Two-mode Dicke model of 4 qubits with a direct dipole coupling

N = 4 qubits with Pauli matrices X, Y, Z couple to two untruncated modes through q = a + a†, q′ = b + b† and y = ΣXᵢ/√N. In units of a's quantum,
H = a†a + 4b†b + 0.25ΣZᵢ + 0.3qy + 0.5q′y + 0.1y².
Enclose the ground energy E over all spin sectors, and ⟨q²⟩.

Bounds and percentage ranges are rounded outwards (lower ends down, upper ends up), and product states' energies are rounded up. Gaps and percentage errors come from the printed numbers.

With |A|² = A†A, a†a = |a − a†|²/4 + q²/4 − 1/2, so the commuting coordinates x = (q, q′, y) have the potential xᵀKx/4, with K = [1, 0, 0.6; 0, 4, 1; 0.6, 1, 0.4]. The qubits' splitting is Δ = 0.5. If their total spin were an oscillator (Holstein–Primakoff), the squared frequencies would be the eigenvalues of diag(1, 4, 0.5)(K + diag(0, 0, 0.5)), so z³ − 17.45z² + 21.47z − 2.32 = 0 and z ≈ 0.120, 1.20, 16.1. The unrounded roots estimate E as (Σ√z − 5.5)/2 − 1 ≈ −1.0207721. A product state with ⟨X⟩ = 0, and each mode in its best Gaussian state, gives E ≤ −0.90000. Ritz's method on 16605 permutation-symmetric states about it gives E ≤ −1.01962, a gain of C ≈ 0.120.

From below, subtract |A|²/4 for one operator A on each mode and each qubit, as if the ground state were a Gaussian in x.
For a: A = (a − a†) + 0.959q − 0.009q′ + 0.419y. Its commutator leaves (0.959 − 1)/2 = −0.0205.
For b: A = 2(b − b†) − 0.017q + 1.994q′ + 0.448y. Its commutator leaves (3.988 − 4)/2 = −0.006.
For a qubit: A = −icY + 0.715(X − y/√4) + (0.282q + 0.151q′ + 0.731y)/√4. Its own X has the weight 0.715 + (0.731 − 0.715)/4 = 0.719, so c = 0.5/0.719 ≈ 0.69541 makes the commutator supply 0.25Z. In the sum over the group, Σ(X − y/√N)² = N − y² and its cross terms cancel, so the group costs 4(c² + 0.715²)/4 ≤ 0.99483.
Let W's rows be the linear forms in x that end each A. What is left of K is
K + diag(0, 0, 0.715²) − WᵀW = [0.000506, −0.000053, −0.000347; −0.000053, 0.001082, 0.000078; −0.000347, 0.000078, 0.000599].
That is positive semidefinite, with the nonzero pivots 5.1e-4, 0.0011, 3.6e-4, so E ≥ −0.0205 − 0.006 − 0.99483 = −1.02133.

With more digits, and with parts of W left out:
restriction | lower bound | gap/C | time
no x in the modes' A (adiabatic) | −3.413 | 20 | 9 ms
W diagonal | −1.926 | 7.6 | 9 ms
no q or q′ in the qubits' A | −1.058 | 0.32 | 10 ms
no y in the modes' A | −1.363 | 2.9 | 10 ms
no restriction | −1.02063 | 0.0084 | 9 ms
The oscillator estimate is too low by 0.11% to 0.97% of C.

Re-optimized squares give H + 0.05q² ≥ −0.96203 and H − 0.01q² ≥ −1.03354. Subtracting E ≤ −1.01962 and dividing shows 1.1518 ≤ ⟨q²⟩ ≤ 1.392 in the ground state, where a's vacuum has 1.

With one thing changed, and C taken afresh in each row:
change | product state's ⟨X⟩ | its energy | oscillator estimate | E | gap/C
mode–qubit couplings × 0.25 | 0 | −0.900000 | −0.919656 | [−0.917852, −0.917762] | 0.0051
× 0.5 | 0 | −0.90000 | −0.93569 | [−0.93466, −0.93454] | 0.0035
× 0.75 | 0 | −0.90000 | −0.96593 | [−0.96608, −0.96586] | 0.0033
× 1.5 | 0.885 | −1.205 | unstable | [−1.358, −1.314] | 0.40
× 2 | 0.972 | −2.156 | unstable | [−2.242, −2.179] | 2.7
each N × 4 | 0 | −3.90000 | −4.02077 | [−4.02074, −4.02044] | 0.0025
each N × 20 | 0 | −19.900000 | −20.020772 | [−20.020767, −20.020704] | 5.2e-4